A dilute three-dimensional Bose gas with a hard core and three repulsive steps

Spinless bosons fill space, with ħ = mass = 1 and a pair potential v(r) that is infinite for r < 0.5, 100 up to r = 0.8, 36 up to r = 0.9, 25 up to r = 1 and 0 beyond. We bound the ground-state energy per particle, e, in the thermodynamic limit, at the densities n = 0.0005, n = 0.000005, n = 2×10⁻¹¹ and n = 5×10⁻¹³.

Bounds on e are rounded outwards (lower ones down, upper ones up), and the gaps between them come from the printed numbers. Each k² is rounded down.

Solve ∇²f = vf outwards, with sinh(κr)/r and cosh(κr)/r, κ = √v: κ = 10 gives f′/f = 8.800 at r = 0.8, κ = 6 gives f′/f = 5.876 at r = 0.9 and κ = 5 gives f′/f = 4.649 at r = 1. Matching 1 − a/r gives the scattering length a = 4.649/5.649 = 0.8230. Energies marked * are in units of the dilute limit, 2πna.

Dyson's lemma. If −∇²f + vf = k²f has f > 0 and f′ ≥ 0 up to R, then integrating along rays in the other particles' Voronoi cells gives H ≥ k²X/2, where X counts the particles with a neighbour within R. The others form a packing, so their share is at most √2/(nR³) (Hales), and e ≥ k²(1 − share)/2.

From above, take such an f with f′(b) just above 0, scaled to 1 from b on. Its product over pairs has e = (n/2)∫g(v − ½∇²ln f) (Jackson–Feenberg). The bracket is nonnegative, and as f ≤ 1 the pair distribution obeys g ≤ f²/(1 − h)², with h = n∫(1 − f²). So e ≤ e₂/(1 − h)², where e₂ = (n/2)∫(f′² + vf²).

Quantity | n = 0.0005 | n = 0.000005 | n = 2×10⁻¹¹ | n = 5×10⁻¹³
na³ | 0.000279 | 2.79×10⁻⁶ | 1.11×10⁻¹¹ | 2.79×10⁻¹³
R | 17 | 85 | 5500 | 19000
k² | 0.000549 | 0.00000409 | 1.48×10⁻¹¹ | 3.59×10⁻¹³
packed share | 0.576 | 0.461 | 0.425 | 0.4124
e* ≥ | 0.0450 | 0.0426 | 0.0411 | 0.0407
b | 6 | 30 | 2000 | 6000
h | 0.04001 | 0.00944 | 0.000166 | 0.0000373
e₂* | 1.19134 | 1.0339 | 1.0005 | 1.0002
e* ≤ | 1.2928 | 1.0537 | 1.0009 | 1.0003

Cells (Lieb–Yngvason). In Neumann cells of side ℓ, keep a share η of the kinetic energy, with gap Δ = ηπ²/(2ℓ²), and turn the rest into UX, with U = (1 − η)k²/2. In the constant state |0⟩ of p particles, let q be the chance that a pair is within R, and q₀ ≤ 1 its value without walls. Then ⟨X⟩ ≥ x = p(q/q₀)(1 − (1 − q₀)^(p−1)), and counting pairs gives ⟨X²⟩/⟨X⟩ ≤ w = min(p, p(p − 1)q[2 + (p − 2)(4q₀ + (p − 3)q)]/x). Since X ≥ X|0⟩⟨0|X/⟨X⟩, the cell's energy Eₚ is at least the smaller root of E² − (Δ + Uw)E + ΔUx, and E₁ = 0. If Eₚ ≥ μp − c up to a p at which Eₚ ≥ μp, superadditivity extends that to all p, and e ≥ μ − c/(nℓ³). The tables show a few p, and their x, w and Eₚ* use unrounded inputs.

n = 0.0005: ℓ = 16, R = 6.5, k² = 0.0114 and η = 0.56 give Δ* = 4.18, U* = 0.970 and q = 0.1694. Take μ* = 0.2286.
p | 2 | 4 | 6
x | 0.3389 | 1.516 | 2.924
w | 2.000 | 4.000 | 6.000
Eₚ* | 0.2333 | 0.8523 | 1.373
Eₚ* − μ*p | −0.2239 | −0.0621 | 0.0014
The worst of all p ≤ 6 is p = 1, so e* ≥ 0.2286 − 0.2286/2.048, which certifies 0.116.

n = 0.000005: ℓ = 84, R = 28, k² = 0.000118 and η = 0.41 give Δ* = 11.1, U* = 1.35 and q = 0.1033. Take μ* = 0.3725.
p | 2 | 3 | 7 | 10
x | 0.2066 | 0.5718 | 2.966 | 5.199
w | 2.000 | 2.841 | 7.000 | 10.00
Eₚ* | 0.2276 | 0.5963 | 2.452 | 3.728
Eₚ* − μ*p | −0.5174 | −0.5212 | −0.1555 | 0.003
The worst of all p ≤ 10 is p = 3, so e* ≥ 0.3725 − 0.5212/2.96352, which certifies 0.196.

n = 2×10⁻¹¹: ℓ = 8400, R = 1200, k² = 1.43×10⁻⁹ and η = 0.15 give Δ* = 101, U* = 5.88 and q = 0.01034. Take μ* = 1.015.
p | 2 | 5 | 11 | 22 | 32
x | 0.02069 | 0.2031 | 1.077 | 4.238 | 8.585
w | 2.000 | 2.249 | 3.363 | 7.789 | 14.90
Eₚ* | 0.1090 | 1.066 | 5.552 | 19.83 | 32.76
Eₚ* − μ*p | −1.921 | −4.009 | −5.613 | −2.5 | 0.28
The worst of all p ≤ 32 is p = 11, so e* ≥ 1.015 − 5.613/11.85408, which certifies 0.541.

n = 5×10⁻¹³: ℓ = 34000, R = 3600, k² = 5.29×10⁻¹¹ and η = 0.11 give Δ* = 182, U* = 9.10 and q = 0.004401. Take μ* = 1.242.
p | 2 | 9 | 19 | 38 | 57
x | 0.008802 | 0.3114 | 1.443 | 5.665 | 12.29
w | 2.000 | 2.365 | 3.687 | 9.024 | 18.48
Eₚ* | 0.07287 | 2.567 | 11.73 | 42.29 | 73.53
Eₚ* − μ*p | −2.41113 | −8.611 | −11.868 | −4.906 | 2.736
The worst of all p ≤ 57 is p = 19, so e* ≥ 1.242 − 11.868/19.652, which certifies 0.638.

Result | n = 0.0005 | n = 0.000005 | n = 2×10⁻¹¹ | n = 5×10⁻¹³
e* ≥, cells reoptimized for Temple's Ux(Δ − Uw)/(Δ − Ux) | 0.0686 | 0.172 | 0.526 | 0.629
best gap/upper bound | 91% | 81% | 46% | 36%